Three-index inequalities that P, Q and G leave violated

Example 1: formaldoxime with its N–O bond stretched to 2.10 Å, in the valence orbitals of 6-31G

Formaldoxime (CH₃NO, SMILES C=NO), with its N–O bond stretched from 1.39 to 2.10 Å. Its nuclei are fixed at these points, in Å:
C −0.018 −1.367 0
N 0.636 −0.295 0
O −0.495 1.474 0
H4 −1.103 −1.424 0
H5 0.554 −2.278 0
H6 0.161 2.185 0
We keep 18 electrons in 15 localized RHF/6-31G valence orbitals, freeze 6 core electrons and leave out everything beyond the span of the intrinsic atomic orbitals (built on a minimal ANO-RCC basis). Filled in Hartree–Fock: 1 = σ(C–N), 2 = π(C–N), 3 = σ(C–H4), 4 = σ(C–H5), 5 = sp(N), 6 = σ(N–O), 7 = sp(O), 8 = p(O), 9 = σ(O–H6). Empty: 10 = σ*(C–N), 11 = π*(C–N), 12 = σ*(C–H4), 13 = σ*(C–H5), 14 = σ*(N–O), 15 = σ*(O–H6).

H is the Hamiltonian in these orbitals, defined by its integrals rounded to doubles, and E₀ is its lowest singlet energy, in this finite basis and not the continuum. Energies are in millihartree, measured from the Hartree–Fock energy, rounded to −168.65733 hartree. Hartree–Fock means the solution that our iterations reach, which need not be the lowest. Bounds are proved, rounding errors included, and other numbers are only computed. The bounds are rounded outwards, and the windows between them come from the printed numbers. A solve can stop short of its optimum, usually by under 0.1 millihartree, so two solves of the same program can differ slightly.

A lower bound L comes from a semidefinite program that writes H − L as a sum of squares, plus terms that vanish at this electron number and spin. The P, Q and G conditions supply the squares O†O in which O is a sum of terms a_p a_q (P), of terms a†_p a†_q (Q), or of terms a†_p a_q and a constant (G). The T2′ condition supplies (C + u)†(C + u) + (C + v)(C + v)†, whose three-body parts cancel. Here C is a sum of cubic terms a†_p a_q a_r, and u and v are sums of single annihilators. The T1 condition supplies C†C + CC† with C a sum of terms a_p a_q a_r. For a singlet, T1 and T2′ each split by the spin of C, into a doublet and a quartet part. The quartet part of T2′ has no u or v, so it is plain T2. The dual program minimizes the energy over one- and two-electron density matrices that give the vanishing terms a zero mean and no allowed square a negative one. No real state need have these relaxed density matrices. A square's mean is a quadratic form in its coefficients, so each condition says that this form's matrix has no negative eigenvalue. To write it, we normal-order the terms with respect to Hartree–Fock, and count distinct products of spin-orbital operators as orthonormal.

An upper bound comes from a trial state, for which we try two or more choices of orbitals and starting point, suggested by a rough solve with the whole T2′ doublet, and keep the most promising. Apart from the bound, we compute the state's second-order perturbation correction, from a random sample of its terms if there are too many to sum.

A selected-CI trial state of about 500,000 determinants in localized orbitals gives E₀ ≤ −245.4, and second-order perturbation theory would lower its energy by 0.01. P, Q and G give E₀ ≥ −295.5, so the window between the bounds is 50.1 wide.

We show by hand that no state has the relaxed density matrices of P, Q and G. Any C that is cubic in creators and annihilators has {C†, C} = C†C + CC† ≥ 0, and this anticommutator is at most a two-electron operator. To find short C that violate it, we take the terms that weigh most in the lowest eigenvectors of the T1 and T2 matrices, up to 900 for each spin and symmetry, and run a beam search over sums of up to four of them. Here are a few, picked for both violation and variety, with their coefficients rounded to integers. Spin orbitals are written as an orbital's number and a spin, n is a†a, and means are in thousandths. Everything is real, so ⟨{B†, A}⟩ = ⟨{A†, B}⟩.

Inequality 1 is of type T2, on 9 = σ(O–H6), 14 = σ*(N–O) and 15 = σ*(O–H6).
Let C = a†14↓ a15↑ a9↑.
{C†, C} = n14↓ + n9↑ n15↑ − n9↑ n14↓ − n14↓ n15↑
operator | trial state | relaxed
n14↓ | 159.0 | 168.6
n9↑ n15↑ | 2.5 | 3.3
n9↑ n14↓ | 156.0 | 162.8
n14↓ n15↑ | 3.6 | 14.4
At the relaxed density matrices:
⟨{C†, C}⟩ = 168.6 + 3.3 − 162.8 − 14.4 = −5.3
That is negative, where the trial state gives 1.9. Imposing T2′ on this triple of orbitals, with every choice of spins and any u and v, raises the lower bound by 0.46.

Inequality 2 is of type T1, on 6 = σ(N–O), 9 = σ(O–H6) and 15 = σ*(O–H6).
Let A = a9↑ a6↑ a15↓ and B = a15↑ a9↑ a6↓.
{A†, A} = 1 − n6↑ − n9↑ − n15↓ + n6↑ n9↑ + n6↑ n15↓ + n9↑ n15↓
{B†, B} = 1 − n9↑ − n15↑ − n6↓ + n9↑ n15↑ + n6↓ n9↑ + n6↓ n15↑
{A†, B} = −a†6↑ a†15↓ a6↓ a15↑
operator | trial state | relaxed
n6↑ | 847.5 | 849.5
n9↑ | 988.1 | 985.8
n15↓ | 13.1 | 16.4
n6↑ n9↑ | 837.4 | 836.3
n6↑ n15↓ | 9.9 | 6.5
n9↑ n15↓ | 3.3 | 4.2
a†6↑ a†15↓ a6↓ a15↑ | −0.4 | −1.9
n15↑ | 13.1 | 16.4
n6↓ | 847.5 | 849.5
n9↑ n15↑ | 2.5 | 3.3
n6↓ n9↑ | 838.9 | 839.4
n6↓ n15↑ | 9.9 | 6.5
At the relaxed density matrices:
⟨{A†, A}⟩ = 1000 − 849.5 − 985.8 − 16.4 + 836.3 + 6.5 + 4.2 = −4.7
⟨{B†, B}⟩ = 1000 − 985.8 − 16.4 − 849.5 + 3.3 + 839.4 + 6.5 = −2.5
⟨{A†, B}⟩ = 1.9
Take C = A − B. Then ⟨{C†, C}⟩ = −4.7 − 2.5 − 2·1.9 = −11.0.
That is negative, where the trial state gives 3.7. Imposing T1 on these triples of orbitals, with every choice of spins, raises the lower bound by 0.42.

Inequality 3 is of type T1, on 6 = σ(N–O), 7 = sp(O), 9 = σ(O–H6) and 15 = σ*(O–H6).
Let A = a15↑ a9↑ a6↑ and B = a15↑ a7↑ a6↑.
{A†, A} = 1 − n6↑ − n9↑ − n15↑ + n6↑ n9↑ + n6↑ n15↑ + n9↑ n15↑
{B†, B} = 1 − n6↑ − n7↑ − n15↑ + n6↑ n7↑ + n6↑ n15↑ + n7↑ n15↑
{A†, B} = −a†9↑ a7↑ + n6↑ a†9↑ a7↑ + n15↑ a†9↑ a7↑
operator | trial state | relaxed
n6↑ | 847.5 | 849.5
n9↑ | 988.1 | 985.8
n15↑ | 13.1 | 16.4
n6↑ n9↑ | 837.4 | 836.3
n6↑ n15↑ | 10.3 | 8.4
n9↑ n15↑ | 2.5 | 3.3
a†9↑ a7↑ | 5.2 | 6.2
n6↑ a†9↑ a7↑ | 4.6 | 5.9
n15↑ a†9↑ a7↑ | 3.3 | 3.8
n7↑ | 992.5 | 991.3
n6↑ n7↑ | 840.3 | 840.9
n7↑ n15↑ | 11.8 | 14.3
At the relaxed density matrices:
⟨{A†, A}⟩ = 1000 − 849.5 − 985.8 − 16.4 + 836.3 + 8.4 + 3.3 = −3.7
⟨{B†, B}⟩ = 1000 − 849.5 − 991.3 − 16.4 + 840.9 + 8.4 + 14.3 = 6.4
⟨{A†, B}⟩ = −6.2 + 5.9 + 3.8 = 3.5
Take C = 2A − B. Then ⟨{C†, C}⟩ = −4·3.7 + 6.4 − 4·3.5 = −22.4.
That is negative, where the trial state gives 4.5. Imposing T1 on these triples of orbitals, with every choice of spins, raises the lower bound by 0.52.

Inequality 4 is of type T2, on 2 = π(C–N), 6 = σ(N–O), 11 = π*(C–N) and 14 = σ*(N–O).
Let A = a†6↑ a11↑ a2↑ and B = a†14↓ a11↓ a11↑.
{A†, A} = n6↑ − n2↑ n6↑ + n2↑ n11↑ − n6↑ n11↑
{B†, B} = n14↓ + n11↑ n11↓ − n11↑ n14↓ − n11↓ n14↓
{A†, B} = −a†2↑ a†14↓ a11↓ a6↑
operator | trial state | relaxed
n6↑ | 847.54 | 849.49
n2↑ n6↑ | 808.36 | 805.20
n2↑ n11↑ | 6.10 | 8.56
n6↑ n11↑ | 39.50 | 47.73
a†2↑ a†14↓ a11↓ a6↑ | 21.36 | 34.83
n14↓ | 159.00 | 168.58
n11↑ n11↓ | 34.20 | 42.60
n11↑ n14↓ | 12.41 | 25.41
n11↓ n14↓ | 8.58 | 16.73
At the relaxed density matrices:
⟨{A†, A}⟩ = 849.49 − 805.20 + 8.56 − 47.73 = 5.12
⟨{B†, B}⟩ = 168.58 + 42.60 − 25.41 − 16.73 = 169.04
⟨{A†, B}⟩ = −34.83
Take C = 5A + B. Then ⟨{C†, C}⟩ = 25·5.12 + 169.04 − 10·34.83 = −51.26.
That is negative, where the trial state gives 103.11. Imposing T2′ on these triples of orbitals, with every choice of spins and any u and v, raises the lower bound by 0.05.

Inequality 5 is of type T1, on 2 = π(C–N), 5 = sp(N) and 11 = π*(C–N).
Let A = a11↑ a2↑ a2↓ and B = a11↑ a5↑ a5↓.
{A†, A} = 1 − n2↑ − n11↑ − n2↓ + n2↑ n11↑ + n2↑ n2↓ + n2↓ n11↑
{B†, B} = 1 − n5↑ − n11↑ − n5↓ + n5↑ n11↑ + n5↑ n5↓ + n5↓ n11↑
{A†, B} = a†2↑ a†2↓ a5↓ a5↑
operator | trial state | relaxed
n2↑ | 953.72 | 943.04
n11↑ | 48.85 | 60.38
n2↓ | 953.72 | 943.04
n2↑ n11↑ | 6.10 | 8.56
n2↑ n2↓ | 939.50 | 920.61
n2↓ n11↑ | 13.87 | 18.45
a†2↑ a†2↓ a5↓ a5↑ | 6.95 | 12.80
n5↑ | 988.83 | 978.93
n5↓ | 988.83 | 978.93
n5↑ n11↑ | 46.34 | 50.75
n5↑ n5↓ | 981.26 | 967.65
n5↓ n11↑ | 46.45 | 50.73
At the relaxed density matrices:
⟨{A†, A}⟩ = 1000 − 943.04 − 60.38 − 943.04 + 8.56 + 920.61 + 18.45 = 1.16
⟨{B†, B}⟩ = 1000 − 978.93 − 60.38 − 978.93 + 50.75 + 967.65 + 50.73 = 50.89
⟨{A†, B}⟩ = 12.80
Take C = 4A − B. Then ⟨{C†, C}⟩ = 16·1.16 + 50.89 − 8·12.80 = −32.95.
That is negative, where the trial state gives 42.82. Imposing T1 on these triples of orbitals, with every choice of spins, raises the lower bound by 0.02.

Inequality 6 is of type T2, on 2 = π(C–N), 3 = σ(C–H4), 11 = π*(C–N), 12 = σ*(C–H4) and 14 = σ*(N–O).
Let A = a†3↓ a11↓ a3↑, B = a†3↓ a2↓ a14↑ and D = a†3↓ a12↓ a2↑.
{A†, A} = n3↓ − n3↑ n3↓ + n3↑ n11↓ − n3↓ n11↓
{B†, B} = n3↓ + n2↓ n14↑ − n3↓ n14↑ − n2↓ n3↓
{D†, D} = n3↓ − n2↑ n3↓ + n2↑ n12↓ − n3↓ n12↓
{A†, B} = a†3↑ a†11↓ a2↓ a14↑
{A†, D} = a†3↑ a†11↓ a12↓ a2↑
{B†, D} = a†14↑ a†2↓ a12↓ a2↑
operator | trial state | relaxed
n3↓ | 987.53 | 982.09
n3↑ n3↓ | 983.27 | 980.05
n3↑ n11↓ | 47.19 | 50.20
n3↓ n11↓ | 47.14 | 51.70
a†3↑ a†11↓ a2↓ a14↑ | −3.48 | −6.52
a†3↑ a†11↓ a12↓ a2↑ | −6.02 | −9.48
n2↓ n14↑ | 148.77 | 148.02
n3↓ n14↑ | 156.82 | 162.10
n2↓ n3↓ | 942.21 | 931.40
a†14↑ a†2↓ a12↓ a2↑ | 0.44 | 1.51
n2↑ n3↓ | 943.03 | 932.18
n2↑ n12↓ | 14.31 | 15.92
n3↓ n12↓ | 6.06 | 5.64
At the relaxed density matrices:
⟨{A†, A}⟩ = 982.09 − 980.05 + 50.20 − 51.70 = 0.54
⟨{B†, B}⟩ = 982.09 + 148.02 − 162.10 − 931.40 = 36.61
⟨{D†, D}⟩ = 982.09 − 932.18 + 15.92 − 5.64 = 60.19
⟨{A†, B}⟩ = −6.52
⟨{A†, D}⟩ = −9.48
⟨{B†, D}⟩ = 1.51
Take C = 5A + B + D. Then ⟨{C†, C}⟩ = 25·0.54 + 36.61 + 60.19 − 10·6.52 − 10·9.48 + 2·1.51 = −46.68.
That is negative, where the trial state gives 103.65. Imposing T2′ on these triples of orbitals, with every choice of spins and any u and v, raises the lower bound by 0.12.

Inequality 7 is of type T2, on 2 = π(C–N), 6 = σ(N–O), 10 = σ*(C–N), 11 = π*(C–N) and 14 = σ*(N–O).
Let A = a†11↓ a11↑ a2↑, B = a†10↓ a10↑ a2↑, D = a†14↓ a14↑ a11↑ and F = a†14↓ a11↑ a6↑.
{A†, A} = n11↓ + n2↑ n11↑ − n2↑ n11↓ − n11↑ n11↓
{B†, B} = n10↓ + n2↑ n10↑ − n2↑ n10↓ − n10↑ n10↓
{D†, D} = n14↓ + n11↑ n14↑ − n11↑ n14↓ − n14↑ n14↓
{F†, F} = n14↓ + n6↑ n11↑ − n6↑ n14↓ − n11↑ n14↓
{A†, B} = −a†11↑ a†10↓ a11↓ a10↑
{A†, D} = a†2↑ a†14↓ a11↓ a14↑
{A†, F} = −a†2↑ a†14↓ a11↓ a6↑
{B†, D} = 0
{B†, F} = 0
{D†, F} = −n11↑ a†14↑ a6↑ + n14↓ a†14↑ a6↑
operator | trial state | relaxed
n11↓ | 48.85 | 60.38
n2↑ n11↑ | 6.10 | 8.56
n2↑ n11↓ | 13.87 | 18.45
n11↑ n11↓ | 34.20 | 42.60
a†11↑ a†10↓ a11↓ a10↑ | 2.14 | 4.49
a†2↑ a†14↓ a11↓ a14↑ | 4.27 | 10.66
a†2↑ a†14↓ a11↓ a6↑ | 21.36 | 34.83
n10↓ | 12.49 | 15.65
n2↑ n10↑ | 9.60 | 10.31
n2↑ n10↓ | 8.58 | 9.62
n10↑ n10↓ | 4.10 | 8.30
n14↓ | 159.00 | 168.58
n11↑ n14↑ | 8.58 | 16.73
n11↑ n14↓ | 12.41 | 25.41
n14↑ n14↓ | 131.38 | 129.87
n11↑ a†14↑ a6↑ | 0.72 | −2.07
n14↓ a†14↑ a6↑ | −29.12 | −23.27
n6↑ n11↑ | 39.50 | 47.73
n6↑ n14↓ | 27.59 | 36.62
At the relaxed density matrices:
⟨{A†, A}⟩ = 60.38 + 8.56 − 18.45 − 42.60 = 7.89
⟨{B†, B}⟩ = 15.65 + 10.31 − 9.62 − 8.30 = 8.04
⟨{D†, D}⟩ = 168.58 + 16.73 − 25.41 − 129.87 = 30.03
⟨{F†, F}⟩ = 168.58 + 47.73 − 36.62 − 25.41 = 154.28
⟨{A†, B}⟩ = −4.49
⟨{A†, D}⟩ = 10.66
⟨{A†, F}⟩ = −34.83
⟨{D†, F}⟩ = 2.07 − 23.27 = −21.20
Take C = 5A + 2B − D + F. Then ⟨{C†, C}⟩ = 25·7.89 + 4·8.04 + 30.03 + 154.28 − 20·4.49 − 10·10.66 − 10·34.83 + 2·21.20 = −88.58.
That is negative, where the trial state gives 152.51. Imposing T2′ on these triples of orbitals, with every choice of spins and any u and v, raises the lower bound by 0.07.

Now we try longer operators. For each condition below we find the lowest eigenvector of its whole matrix at the relaxed density matrices of P, Q and G. We rank its cubic terms by their squared coefficient times their diagonal element's height above that eigenvalue. We take the highest, with every choice of spins on the same orbitals, and impose the condition on those alone, with any u and v for T2′. The eigenvalues are those of that smaller matrix, in thousandths. A negative eigenvalue is a violation, and any above −0.05 is shown as 0.

T2 quartet:
cubic terms | lowest eigenvalue | fifth | E₀ ≥ | gain
10 | −2.3 | 0 | −295.5 | 0.0
30 | −9.0 | 0 | −294.9 | 0.6
100 | −13.7 | −2.3 | −293.4 | 2.1
300 | −14.9 | −5.9 | −287.4 | 8.1
1575 (all) | −15.0 | −10.7 | −272.4 | 23.1

T2′ doublet:
cubic terms | lowest eigenvalue | fifth | E₀ ≥ | gain
16 | −0.5 | 0 | −295.5 | 0.0
44 | −14.2 | 0 | −294.8 | 0.7
148 | −24.1 | −6.6 | −290.3 | 5.2
439 | −30.2 | −16.8 | −270.7 | 24.8
1321 | −33.7 | −23.1 | −251.5 | 44.0
3375 (all) | −34.0 | −26.1 | −247.6 | 47.9

Example 2: aminocarbene with the three bonds at N each 16° out of plane, in 6-31G

The definitions and methods carry over from above, with every symbol now referring to this example.

Aminocarbene (CH₃N, SMILES [CH]N), with the three bonds at N each 16° out of plane. Its nuclei are fixed at these points, in Å:
C −0.095 −0.186 0.735
N 0.153 0.025 −0.519
H3 −0.151 0.782 1.274
H4 −0.169 0.897 −0.952
H5 −0.179 −0.739 −1.096
We keep 12 electrons in 22 localized RHF/6-31G orbitals, and freeze 4 core electrons. Filled in Hartree–Fock: 1 = sp(C), 2 = σ(C–N), 3 = π(C–N), 4 = σ(C–H3), 5 = σ(N–H4), 6 = σ(N–H5). Empty: 7 = σ*(C–N), 8 = π*(C–N), 9 = σ*(C–H3), 10 = σ*(N–H4), 11 = σ*(N–H5). Outer (empty, and beyond the valence shells): 12–15 = s, px, py, pz on C; 16–19 = s, px, py, pz on N; 20 = s on H3; 21 = s on H4; 22 = s on H5.

Energies are in millihartree, measured from the Hartree–Fock energy, rounded to −93.91391 hartree.

A selected-CI trial state of about 500,000 determinants in localized orbitals gives E₀ ≤ −211.1, and second-order perturbation theory would lower its energy by 1.2. P, Q and G give E₀ ≥ −276.7, so the window between the bounds is 65.6 wide.

Inequality 1 is of type T1, on 3 = π(C–N), 8 = π*(C–N) and 17 = outer px(N).
Let C = a17↑ a8↑ a3↑.
{C†, C} = 1 − n3↑ − n8↑ − n17↑ + n3↑ n8↑ + n3↑ n17↑ + n8↑ n17↑
operator | trial state | relaxed
n3↑ | 972.44 | 959.79
n8↑ | 33.70 | 57.19
n17↑ | 5.25 | 7.25
n3↑ n8↑ | 14.42 | 21.62
n3↑ n17↑ | 0.85 | 0.67
n8↑ n17↑ | 0.11 | 1.25
At the relaxed density matrices:
⟨{C†, C}⟩ = 1000 − 959.79 − 57.19 − 7.25 + 21.62 + 0.67 + 1.25 = −0.69
That is negative, where the trial state gives 3.99. Imposing T1 on this triple of orbitals, with every choice of spins, raises the lower bound by less than 0.01.

Inequality 2 is of type T2, on 6 = σ(N–H5), 8 = π*(C–N) and 11 = σ*(N–H5).
Let C = a†8↓ a11↑ a6↑.
{C†, C} = n8↓ + n6↑ n11↑ − n6↑ n8↓ − n8↓ n11↑
operator | trial state | relaxed
n8↓ | 33.70 | 57.19
n6↑ n11↑ | 1.69 | 2.67
n6↑ n8↓ | 32.25 | 50.26
n8↓ n11↑ | 1.18 | 9.80
At the relaxed density matrices:
⟨{C†, C}⟩ = 57.19 + 2.67 − 50.26 − 9.80 = −0.20
That is negative, where the trial state gives 1.96. Imposing T2′ on this triple of orbitals, with every choice of spins and any u and v, raises the lower bound by less than 0.01.

Inequality 3 is of type T1, on 3 = π(C–N), 6 = σ(N–H5) and 11 = σ*(N–H5).
Let A = a11↑ a6↑ a3↓ and B = a6↑ a3↑ a11↓.
{A†, A} = 1 − n6↑ − n11↑ − n3↓ + n6↑ n11↑ + n3↓ n6↑ + n3↓ n11↑
{B†, B} = 1 − n3↑ − n6↑ − n11↓ + n3↑ n6↑ + n3↑ n11↓ + n6↑ n11↓
{A†, B} = −a†11↑ a†3↓ a11↓ a3↑
operator | trial state | relaxed
n6↑ | 985.69 | 981.11
n11↑ | 11.83 | 18.47
n3↓ | 972.44 | 959.79
n6↑ n11↑ | 1.69 | 2.67
n3↓ n6↑ | 960.32 | 948.07
n3↓ n11↑ | 10.13 | 9.48
a†11↑ a†3↓ a11↓ a3↑ | −0.39 | −2.15
n3↑ | 972.44 | 959.79
n11↓ | 11.83 | 18.47
n3↑ n6↑ | 959.24 | 947.00
n3↑ n11↓ | 10.13 | 9.48
n6↑ n11↓ | 4.28 | 5.31
At the relaxed density matrices:
⟨{A†, A}⟩ = 1000 − 981.11 − 18.47 − 959.79 + 2.67 + 948.07 + 9.48 = 0.85
⟨{B†, B}⟩ = 1000 − 959.79 − 981.11 − 18.47 + 947.00 + 9.48 + 5.31 = 2.42
⟨{A†, B}⟩ = 2.15
Take C = 3A − 2B. Then ⟨{C†, C}⟩ = 9·0.85 + 4·2.42 − 12·2.15 = −8.47.
That is negative, where the trial state gives 29.70. Imposing T1 on these triples of orbitals, with every choice of spins, raises the lower bound by less than 0.01.

Inequality 4 is of type T2, on 1 = sp(C), 3 = π(C–N), 4 = σ(C–H3) and 9 = σ*(C–H3).
Let A = a†3↑ a9↑ a4↑, B = a†3↓ a9↓ a4↑ and D = a†3↑ a9↑ a1↑.
{A†, A} = n3↑ − n3↑ n4↑ − n3↑ n9↑ + n4↑ n9↑
{B†, B} = n3↓ − n3↓ n4↑ + n4↑ n9↓ − n3↓ n9↓
{D†, D} = n3↑ − n1↑ n3↑ + n1↑ n9↑ − n3↑ n9↑
{A†, B} = a†9↑ a†3↓ a9↓ a3↑
{A†, D} = −n3↑ a†4↑ a1↑ + n9↑ a†4↑ a1↑
{B†, D} = 0
operator | trial state | relaxed
n3↑ | 972.44 | 959.79
n3↑ n4↑ | 958.51 | 946.69
n3↑ n9↑ | 11.95 | 14.11
n4↑ n9↑ | 2.45 | 1.96
a†9↑ a†3↓ a9↓ a3↑ | −0.15 | −1.31
n3↑ a†4↑ a1↑ | 0.67 | 8.02
n9↑ a†4↑ a1↑ | 2.01 | 2.05
n3↓ | 972.44 | 959.79
n3↓ n4↑ | 958.94 | 947.29
n4↑ n9↓ | 4.24 | 3.37
n3↓ n9↓ | 11.95 | 14.11
n1↑ n3↑ | 947.81 | 917.11
n1↑ n9↑ | 10.33 | 9.41
At the relaxed density matrices:
⟨{A†, A}⟩ = 959.79 − 946.69 − 14.11 + 1.96 = 0.95
⟨{B†, B}⟩ = 959.79 − 947.29 + 3.37 − 14.11 = 1.76
⟨{D†, D}⟩ = 959.79 − 917.11 + 9.41 − 14.11 = 37.98
⟨{A†, B}⟩ = −1.31
⟨{A†, D}⟩ = −8.02 + 2.05 = −5.97
Take C = 5A + 3B + D. Then ⟨{C†, C}⟩ = 25·0.95 + 9·1.76 + 37.98 − 30·1.31 − 10·5.97 = −21.43.
That is negative, where the trial state gives 194.77. Imposing T2′ on these triples of orbitals, with every choice of spins and any u and v, raises the lower bound by less than 0.01.

Inequality 5 is of type T2, on 1 = sp(C), 2 = σ(C–N) and 4 = σ(C–H3).
Let A = a†4↓ a4↑ a1↑, B = a†1↓ a4↑ a1↑ and D = a†2↓ a4↑ a1↑.
{A†, A} = n4↓ + n1↑ n4↑ − n1↑ n4↓ − n4↑ n4↓
{B†, B} = n1↓ + n1↑ n4↑ − n1↑ n1↓ − n1↓ n4↑
{D†, D} = n2↓ + n1↑ n4↑ − n1↑ n2↓ − n2↓ n4↑
{A†, B} = a†1↓ a4↓ − n1↑ a†1↓ a4↓ − n4↑ a†1↓ a4↓
{A†, D} = a†2↓ a4↓ − n1↑ a†2↓ a4↓ − n4↑ a†2↓ a4↓
{B†, D} = a†2↓ a1↓ − n1↑ a†2↓ a1↓ − n4↑ a†2↓ a1↓
operator | trial state | relaxed
n4↓ | 985.29 | 977.96
n1↑ n4↑ | 960.17 | 928.41
n1↑ n4↓ | 961.20 | 930.29
n4↑ n4↓ | 980.37 | 973.99
a†1↓ a4↓ | 0.71 | 6.77
n1↑ a†1↓ a4↓ | 1.59 | 9.98
n4↑ a†1↓ a4↓ | −0.52 | 5.74
a†2↓ a4↓ | 2.16 | 1.47
n1↑ a†2↓ a4↓ | 1.72 | 0.68
n4↑ a†2↓ a4↓ | 1.58 | 0.94
n1↓ | 973.95 | 942.38
n1↑ n1↓ | 966.64 | 916.88
n1↓ n4↑ | 961.20 | 930.29
a†2↓ a1↓ | 2.22 | 4.29
n1↑ a†2↓ a1↓ | 2.03 | 5.35
n4↑ a†2↓ a1↓ | 2.19 | 5.14
n2↓ | 988.00 | 984.13
n1↑ n2↓ | 963.06 | 934.71
n2↓ n4↑ | 974.11 | 969.31
At the relaxed density matrices:
⟨{A†, A}⟩ = 977.96 + 928.41 − 930.29 − 973.99 = 2.09
⟨{B†, B}⟩ = 942.38 + 928.41 − 916.88 − 930.29 = 23.62
⟨{D†, D}⟩ = 984.13 + 928.41 − 934.71 − 969.31 = 8.52
⟨{A†, B}⟩ = 6.77 − 9.98 − 5.74 = −8.95
⟨{A†, D}⟩ = 1.47 − 0.68 − 0.94 = −0.15
⟨{B†, D}⟩ = 4.29 − 5.35 − 5.14 = −6.20
Take C = 3A + B + D. Then ⟨{C†, C}⟩ = 9·2.09 + 23.62 + 8.52 − 6·8.95 − 6·0.15 − 2·6.20 = −16.05.
That is negative, where the trial state gives 39.29. Imposing T2′ on these triples of orbitals, with every choice of spins and any u and v, raises the lower bound by 0.08.

Inequality 6 is of type T1, on 1 = sp(C), 5 = σ(N–H4), 6 = σ(N–H5), 10 = σ*(N–H4) and 11 = σ*(N–H5).
Let A = a10↑ a5↑ a1↑, B = a11↑ a6↑ a1↑ and D = a10↑ a6↑ a1↑.
{A†, A} = 1 − n1↑ − n5↑ − n10↑ + n1↑ n5↑ + n1↑ n10↑ + n5↑ n10↑
{B†, B} = 1 − n1↑ − n6↑ − n11↑ + n1↑ n6↑ + n1↑ n11↑ + n6↑ n11↑
{D†, D} = 1 − n1↑ − n6↑ − n10↑ + n1↑ n6↑ + n1↑ n10↑ + n6↑ n10↑
{A†, B} = a†5↑ a†10↑ a11↑ a6↑
{A†, D} = −a†5↑ a6↑ + n1↑ a†5↑ a6↑ + n10↑ a†5↑ a6↑
{B†, D} = −a†11↑ a10↑ + n1↑ a†11↑ a10↑ + n6↑ a†11↑ a10↑
operator | trial state | relaxed
n1↑ | 973.95 | 942.38
n5↑ | 985.30 | 980.16
n10↑ | 13.68 | 22.22
n1↑ n5↑ | 959.77 | 931.84
n1↑ n10↑ | 11.64 | 7.48
n5↑ n10↑ | 3.11 | 5.37
a†5↑ a†10↑ a11↑ a6↑ | −0.24 | −0.80
a†5↑ a6↑ | 1.88 | 2.70
n1↑ a†5↑ a6↑ | 1.84 | 3.70
n10↑ a†5↑ a6↑ | 0.98 | 1.60
n6↑ | 985.69 | 981.11
n11↑ | 11.83 | 18.47
n1↑ n6↑ | 960.09 | 931.94
n1↑ n11↑ | 11.33 | 7.22
n6↑ n11↑ | 1.69 | 2.67
a†11↑ a10↑ | −0.87 | −0.27
n1↑ a†11↑ a10↑ | −0.66 | 0.09
n6↑ a†11↑ a10↑ | −0.62 | −0.22
n6↑ n10↑ | 12.78 | 17.00
At the relaxed density matrices:
⟨{A†, A}⟩ = 1000 − 942.38 − 980.16 − 22.22 + 931.84 + 7.48 + 5.37 = −0.07
⟨{B†, B}⟩ = 1000 − 942.38 − 981.11 − 18.47 + 931.94 + 7.22 + 2.67 = −0.13
⟨{D†, D}⟩ = 1000 − 942.38 − 981.11 − 22.22 + 931.94 + 7.48 + 17.00 = 10.71
⟨{A†, B}⟩ = −0.80
⟨{A†, D}⟩ = −2.70 + 3.70 + 1.60 = 2.60
⟨{B†, D}⟩ = 0.27 + 0.09 − 0.22 = 0.14
Take C = 3A + 2B − D. Then ⟨{C†, C}⟩ = −9·0.07 − 4·0.13 + 10.71 − 12·0.80 − 6·2.60 − 4·0.14 = −16.20.
That is negative, where the trial state gives 25.18. Imposing T1 on these triples of orbitals, with every choice of spins, raises the lower bound by 0.03.

Now we try longer operators.

T1 doublet:
cubic terms | lowest eigenvalue | fifth | E₀ ≥ | gain
11 | −3.9 | 0 | −276.7 | 0.0
43 | −9.0 | 0 | −276.3 | 0.4
154 | −12.0 | −0.8 | −275.7 | 1.0
431 | −13.4 | −3.8 | −274.4 | 2.3
1352 | −14.1 | −7.3 | −268.5 | 8.2
3542 (all) | −14.2 | −9.3 | −257.6 | 19.1

T1 quartet:
cubic terms | lowest eigenvalue | fifth | E₀ ≥ | gain
10 | −0.5 | 0 | −276.7 | 0.0
30 | −3.4 | 0 | −276.5 | 0.2
100 | −4.5 | −1.2 | −276.1 | 0.6
300 | −5.1 | −2.5 | −275.0 | 1.7
1540 (all) | −5.3 | −4.1 | −272.2 | 4.5

T2 quartet:
cubic terms | lowest eigenvalue | fifth | E₀ ≥ | gain
10 | 0 | 0 | −276.7 | 0.0
30 | −2.4 | 0 | −276.6 | 0.1
100 | −6.4 | −1.2 | −275.7 | 1.0
300 | −8.6 | −3.5 | −273.8 | 2.9
1000 | −10.0 | −6.3 | −267.7 | 9.0
5082 (all) | −10.4 | −8.9 | −250.6 | 26.1

T2′ doublet:
cubic terms | lowest eigenvalue | fifth | E₀ ≥ | gain
15 | 0 | 0 | −276.7 | 0.0
49 | −8.4 | 0 | −276.1 | 0.6
155 | −17.5 | −2.4 | −272.8 | 3.9
475 | −25.6 | −7.9 | −263.8 | 12.9
1469 | −30.9 | −15.5 | −248.1 | 28.6
4122 | −32.8 | −20.7 | −228.4 | 48.3
10648 (all) | −33.2 | −23.6 | −214.3 | 62.4